Freezing one spin at a time: a lower bound for a 12-site piece of the triangular lattice in the Hubbard model

The sites, with one orbital each, lie on a triangular grid:

   1   2
 3   4       5
   6   7   8   9
    10  11  12

The 21 nearest-neighbour bonds are 1–2, 3–4, 6–7–8–9, 10–11–12, 1–3, 1–4, 2–4, 3–6, 4–6, 4–7, 5–8, 5–9, 6–10, 7–10, 7–11, 8–11, 8–12 and 9–12. The Hamiltonian is H = −t Σ hᵢⱼ + U Σ nᵢ↑nᵢ↓, where hᵢⱼ = Σσ (c†ᵢσ cⱼσ + h.c.) hops along a bond. Here t = −1 and U = 3, so energies are in units of |t|.

We bound E₀, the lowest energy of this finite lattice model with 12 electrons, from below using only 12×12 matrices.

Bounds are rounded outwards (lower ones down, upper ones up), unless marked “about”. Gaps and percentages come from the printed numbers.

The one-electron levels are −2.1478, −2, −1.6180, −1.4728, −1.1907, −0.4626, −0.4022, 0.1436, 0.6180, 1.7684, 2.9354 and 3.8288, so 12 free electrons close a shell below a gap of 0.0604. Minimizing the one-body part and the interaction separately gives about −17.78. From above, the best determinant found, which breaks spin symmetry with |n↑ − n↓| up to 0.62, gives −9.115 and a Lanczos vector of spin 1 over 853,776 determinants gives E₀ ≤ −10.321, a correlation energy of 1.206.

Every multiplet has a state with six electrons of each spin. Write H = H↑ + H↓, where H↑ has the up spins' one-body terms and half of the interaction. The down electrons don't move in H↑ (a Falicov–Kimball model), so its minimum is found by freezing them on six sites, raising those by 1.5, and filling the lowest six levels. H↓ has the same minimum. There are 924 patterns, in 472 symmetry classes, and all were bounded in interval arithmetic in 0.02 s. These are the lowest eight and the highest two. A bond is cut if just one of its ends holds a frozen electron.

frozen on | equivalent patterns | bonds cut | moving electrons there | energy ≥
{2, 3, 5, 7, 10, 12} | 1 | 16 | 1.41 | −6.0483
{2, 3, 5, 6, 11, 12} | 1 | 14 | 1.50 | −5.9735
{2, 3, 5, 6, 9, 11} | 2 | 14 | 1.51 | −5.8549
{2, 3, 5, 6, 7, 12} | 2 | 15 | 1.48 | −5.8460
{2, 3, 5, 7, 10, 11} | 2 | 13 | 1.57 | −5.8430
{2, 3, 4, 5, 10, 12} | 2 | 14 | 1.54 | −5.8266
{2, 3, 7, 9, 10, 11} | 2 | 14 | 1.49 | −5.8156
{1, 3, 5, 7, 10, 12} | 2 | 15 | 1.53 | −5.8069
{1, 3, 4, 6, 7, 8} | 2 | 9 | 1.98 | −4.8822
{1, 4, 6, 7, 8, 9} | 2 | 13 | 1.88 | −4.8314

With {2, 3, 5, 7, 10, 12} frozen, the filled levels are −1.719, −1.464, −1.332, −0.767, −0.695 and −0.072, and the next is 0.817. No pattern cuts more than its 16 bonds. Before rounding, the filled levels add up to the table's first energy, so E₀ ≥ 2×(−6.0483) = −12.0966. That closes 76% of the distance from −17.78 to the upper bound and leaves 147% of the correlation energy.

Nothing yet makes the frozen and the moving electrons share one density, as the two spins do at Sᶻ = 0 in any multiplet. Adding Σ wᵢ(nᵢ↑ − nᵢ↓) to H↑ and subtracting it from H↓ leaves H unchanged, and keeps the halves mirror images. A moving electron now pays wᵢ and a frozen one −wᵢ. The table gives mean densities per spin and site for the pattern above, each rounded on its own, and tuned values of w, with w₁ = 0.

equivalent sites | frozen | moving | trial state | w
1, 9 | 0 | 0.79 | 0.50 | 0
2, 5 | 1 | 0.22 | 0.48 | −0.07
3, 12 | 1 | 0.29 | 0.46 | −0.11
4, 8 | 0 | 0.72 | 0.54 | 0.11
6, 11 | 0 | 0.78 | 0.51 | −0.01
7 | 1 | 0.26 | 0.52 | 0.01
10 | 1 | 0.13 | 0.49 | −0.08

lowest patterns now | bonds cut | filled levels' sum ≥ | Σw over the pattern | energy ≥
{2, 3, 7, 8, 9, 11} | 14 | −5.6854 | −0.07 | −5.6154
{1, 2, 4, 5, 8, 10} | 12 | −5.6105 | 0 | −5.6105
{2, 3, 6, 8, 9, 11} | 15 | −5.6999 | −0.09 | −5.6099
{1, 3, 4, 5, 8, 10} | 13 | −5.6482 | −0.04 | −5.6082
{2, 3, 5, 6, 9, 11} | 14 | −5.8751 | −0.27 | −5.6051
{2, 3, 7, 9, 10, 11} | 14 | −5.8636 | −0.26 | −5.6036

So E₀ ≥ 2×(−5.6154) = −11.2308, and the gap shrinks by 49%, to 75% of the correlation energy. For other U and electron numbers N the same steps give:

U | N | a lowest pattern at w = 0 | bonds cut | E₀ ≥ | with tuned w | E₀ ≤ (determinant)
−4 | 12 | {1, 4, 6, 8, 9, 11} | 16 | −34.801 | −34.062 | −32.123
0.5 | 12 | {2, 3, 5, 7, 10, 12} | 16 | −16.576 | −16.405 | −16.249
2 | 12 | {2, 3, 5, 7, 10, 12} | 16 | −13.635 | −12.962 | −11.884
4 | 12 | {2, 3, 5, 7, 10, 12} | 16 | −10.801 | −9.832 | −7.116
8 | 12 | {2, 3, 5, 7, 10, 12} | 16 | −7.240 | −6.558 | −3.890
16 | 12 | {2, 3, 5, 7, 10, 12} | 16 | −4.049 | −3.760 | −1.987
3 | 6 | {1, 2, 5} | 5 | −10.975 | −10.566 | −9.482
3 | 8 | {1, 2, 5, 9} | 6 | −12.987 | −12.283 | −10.730
3 | 10 | {1, 2, 5, 9, 10} | 9 | −13.321 | −12.611 | −10.633
3 | 14 | {2, 3, 5, 6, 7, 11, 12} | 15 | −8.568 | −8.254 | −6.552
3 | 16 | {1, 2, 4, 6, 7, 8, 9, 11} | 11 | −3.848 | −3.554 | −2.409
3 | 18 | {1, 3, 4, 6, 7, 8, 9, 10, 11} | 7 | 2.170 | 2.637 | 3.254